The lowest ³S level of Be²⁺, with all forces screened at κ = 0.6

Two electrons move in continuous space around a fixed nucleus of charge 4. In atomic units,
H = p₁²/2 + p₂²/2 − 4exp(−0.6r₁)/r₁ − 4exp(−0.6r₂)/r₂ + exp(−0.6r₁₂)/r₁₂.
The ³S sector has L = 0, even parity and antisymmetry in the positions of 1 and 2. Its continuum starts at E∞, the screened 1s energy of Be³⁺. Enclose its lowest level E₁, relative to the binding energy B₁ = E∞ − E₁, taking the bound on E₂ from a homotopy.

Bounds and the final range are rounded outwards (lower ends down, upper ends up). Gaps and shortfalls come from the printed numbers, unless stated otherwise.

The start. Dropping exp(−0.6r₁₂)/r₁₂ leaves H(0), two electrons in −4exp(−0.6r)/r. Counting nodes in interval arithmetic gives −5.8473727988 ≤ E∞ ≤ −5.8473727987. Every other orbital lies above −0.44, and twice that exceeds E∞, so below E∞ one electron stays in 1s. Screening raises a level by between 0 and 2.4:
orbital | Coulomb | screened ≥ | Coulomb + 2.4
2s | −2.0000 | −0.4356 | 0.4000
There is no 3s level below −0.007.
Adding E∞, the lowest ³S levels of H(0) are at least −6.2830 (1s2s) and −5.8544 (all the rest).

The homotopy. H(t) = H(0) + t exp(−0.6r₁₂)/r₁₂ increases with t, so E₂ ≥ −5.8544, which is H(0)'s bound, holds at t = 1 too, with no intermediate step.

Temple and Lehmann. Take the bound on E₂ as ρ = −5.8544. No level lies between E₁ and ρ, so (H − E₁)(H + 5.8544) ≥ 0. Any ψ with ⟨H⟩ < −5.8544 and variance σ² then gives E₁ ≥ ⟨H⟩ − σ²/(−5.8544 − ⟨H⟩). Temple's bound uses the lowest Rayleigh–Ritz function, and Lehmann's the function that maximizes the right-hand side, among
ψ = P(Ω) exp(−4r₁ − 1.2r₂) + P(Ω − 2) exp(−6r₁ − 6r₂) − (1 ↔ 2),
where each P(n) is any polynomial of degree n in r₁, r₂, r₁₂ (absent for n < 0). The table gives the Ritz upper bound, that function's variance, the two lower bounds, and the gap from Lehmann to Ritz.
Ω | terms | Ritz | σ² | Temple | Lehmann | gap/B₁ | seconds
0 | 1 | −5.73 | 5.43 | – | – | – | 0.01
1 | 4 | −6.044 | 0.0508 | −6.32 | −6.144 | 0.50 | 0.02
2 | 10 | −6.045 | 0.0490 | −6.31 | −6.097 | 0.26 | 0.03
3 | 21 | −6.0470 | 4.06e-4 | −6.0492 | −6.0484 | 0.0070 | 0.1
4 | 38 | −6.04705 | 2.67e-4 | −6.0485 | −6.04733 | 0.0014 | 0.2
6 | 97 | −6.0470596 | 3.52e-6 | −6.047078 | −6.0470660 | 3.2e-5 | 1
8 | 199 | −6.047059695 | 4.83e-8 | −6.04705995 | −6.047059787 | 4.6e-7 | 6
Up to Ω = 0 the Ritz value exceeds −5.8544, so no lower bound is given. At Ω = 2, by the unrounded values, Lehmann gives up about 0.0065 in ⟨H⟩ to cut σ² from 0.0490 to 0.0106. Interval arithmetic certifies −6.047059787 ≤ E₁ ≤ −6.047059695, and the upper bound gives the scale B₁ ≈ 0.1997.

A certificate of 8 terms:
ψ = (1 − 3r₂ − 0.18r₁₂ + 0.74r₂² + 0.029r₁₂² − 0.13r₂³ − 0.13r₁²r₂) exp(−4r₁ − 1.2r₂) + (1.3r₂r₁₂) exp(−6r₁ − 6r₂) − (1 ↔ 2)
has ⟨H⟩ ≈ −6.0468 and σ² ≈ 0.00275. Subtracting 0.00275/0.1924 gives E₁ ≥ −6.062, which is 0.075 B₁ short of the upper bound. Refitting without each term in turn, with unrounded coefficients, multiplies the shortfall by 6.1, 11, 2.9, 2.6, 1.5, 2.1, 5.6, 1.5.

Uncertified moments of three trial functions for E₁, where a cusp is the mean logarithmic slope of ψ at contact:
function | Ritz, Ω = 2 | Lehmann, Ω = 2 | Ritz, Ω = 8
⟨r₁⟩ = ⟨r₂⟩ | 1.296 | 1.205 | 1.323
⟨r₁₂⟩ | 2.256 | 2.079 | 2.310
⟨1/r₁₂⟩ | 0.5358 | 0.5695 | 0.5322
cusp in r₁ (Kato's value: −4) | −3.983 | −3.995 | −4.000

What follows. One unit of energy is about 27.211 eV, and the approximate values come from the lower ends. The last 2 columns show how far each lower bound falls short of the best upper one, divided by that level's scale.
k | Bₖ | ≈ Bₖ in eV | H(0) | Lehmann
1 | 0.199686896 to 0.199686989 | 5.43 | 1.2 | 4.6e-7
Any second ³S level is bound by at most 0.0071.